11 + 5 unequal charges on the sphere S² with the long-range repulsion −r

16 classical particles lie on the unit sphere in ℝ³: 11 of kind A with charge q = 1 and 5 of kind B with charge q = 2. A pair at chord distance r has the energy qq′ times −r. Enclose the lowest total energy E₀.

Bounds are rounded outwards (lower ones down, upper ones up). Unless stated otherwise, gaps come from the printed bounds.

With t = x·y = 1 − r²/2, two unit charges have f(t) = −(2 − 2t)^(1/2). The zonal polynomials of S² are P₁ = t, P₂ = (3t² − 1)/2, P₃ = (5t³ − 3t)/2, P₄ = (35t⁴ − 30t² + 3)/8, … By the addition theorem, Σ_ij z_i z_j P_k(t_ij) ≥ 0 for any weights z.

First take z = q. Then any h = Σ c_k P_k ≤ f with c₁, c₂, … ≥ 0 gives E₀ ≥ [441c₀ − 31h(1)]/2, as Σq = 21 and Σq² = 31. That is the Delsarte–Yudin problem for M = 441/31 ≈ 14.226 equal particles. If their low multipoles vanished, a particle's partners would have Σ t^j = M⟨t^j⟩ − 1, with the uniform average ⟨t^j⟩, that is −1, 3.7419, −1, 1.8452, −1, 1.0323, … The best h of degree m touches f at the nodes t of their Gauss or Radau rule, with weights w, and proves 15.5 Σ w f. The table uses the unrounded t and w.
m | t (w) | f(t) | lower bound
1 | −0.076 (13.23) | −1.467 | −300.7
2 | −1 (3.24), 0.224 (9.99) | −2.000, −1.246 | −293.23
3 | −0.625 (6.33), 0.429 (6.89) | −1.803, −1.068 | −291.123
4 | −1 (1.33), −0.396 (6.3), 0.505 (5.6) | −2.000, −1.671, −0.9954 | −290.719
5 | −0.851 (2.71), −0.254 (5.45), 0.531 (5.07) | −1.924, −1.584, −0.9686 | −290.643

A single h touches f at the same t for all pairs, whatever their charges. Instead give pairs of the kinds a and b their own h_ab = c_ab + Σ G_k[a, b] P_k ≤ f. If the matrices G_k are positive semidefinite, each multipole term T_k = ½ Σ_ij q_i q_j G_k[a_i, a_j] P_k(t_ij) is nonnegative, and E is a constant plus Σ_pairs qq′(f − h_ab) + Σ T_k. A certificate of degree 4, checked in interval arithmetic, is
h_AA = −1.34221 + 0.7804 P₁ + 0.1611 P₂ + 0.0557 P₃ + 0.0172 P₄
h_AB = −1.34438 + 0.7712 P₁ + 0.1499 P₂ + 0.0447 P₃ + 0.0103 P₄
h_BB = −1.34768 + 0.7622 P₁ + 0.1395 P₂ + 0.036 P₃ + 0.0062 P₄
The G_k pass an exact positivity test, with determinants 7.1×10⁻⁵, 3.4×10⁻⁶, 7.1×10⁻⁶, 5.5×10⁻⁷. The constant is qq′c_ab for each pair, less ½q² Σ_k G_k[a, a] for each particle:
E₀ ≥ 55 × (−1.34221) + 110 × (−1.34438) + 40 × (−1.34768) − 5.5 × 1.0144 − 10 × 0.9439 = −290.62875.

Semidefinite programs give the best certificates. The middle columns are the dual optimum's nearest shell with at least 0.05 partners, as t (partners), and are uncertified.
degree | A around A | A around B | B around B | lower bound | seconds
1 | −0.023 (10) | −0.079 (11) | −0.138 (4) | −300.7 | 0.07
2 | 0.299 (8.05) | 0.217 (7.7) | 0.13 (3.39) | −293.17 | 0.1
4 | 0.625 (4.52) | 0.476 (4.06) | 0.336 (2.5) | −290.619 | 0.2
5 | 0.683 (3.55) | 0.491 (3.99) | 0.331 (2.44) | −290.5107 | 0.2
6 | 0.677 (4.04) | 0.518 (2.65) | 0.348 (3.1) | −290.4913 | 0.3
10 | 0.68 (4.11) | 0.519 (2.35) | 0.364 (3.14) | −290.4827 | 0.5
18 | 0.681 (4.06) | 0.52 (2.37) | 0.363 (3.13) | −290.4821 | 0.8

The best of 800 numerical descents (point group Cs) has its nearest pairs in these ranges (up to four in a row).
pairs | t (partners) | energy of all such pairs
A around A | 0.73 to 0.65 (3.27), 0.42 (0.18), 0.18 to −0.06 (2.91), −0.13 to −0.16 (0.55) | −72.44598
A around B | 0.59 to 0.44 (3.6), −0.06 to −0.16 (1.8), −0.24 (0.6), −0.3 to −0.34 (0.8) | −161.66695
B around B | 0.39 to 0.33 (2), −0.04 (0.4), −0.3 (0.8), −0.62 (0.4) | −56.34721
So −290.4821 ≤ E₀ ≤ −290.4601. Relative to the correlation energy (the 17.13 saved over random positions), the gap is 1.1% with a single h of degree 5, and with matrices 60% at degree 1, 16% at 2, 0.93% at 4, 0.30% at 5, 0.18% at 6, 0.13% at 10 and 0.13% at 18.

From unrounded values, the last gap comes from f − h on BB pairs (21%), f − h on AB pairs (19%), f − h on AA pairs (12%), T₆ (11%) and other terms, each no larger (37% in all). In the degree-18 certificate, the top eigenvectors of G₁, G₂, …, times the charges, weight a B 1.97, 1.81, 1.51, 1.02 times as much as an A, against the charge ratio 2.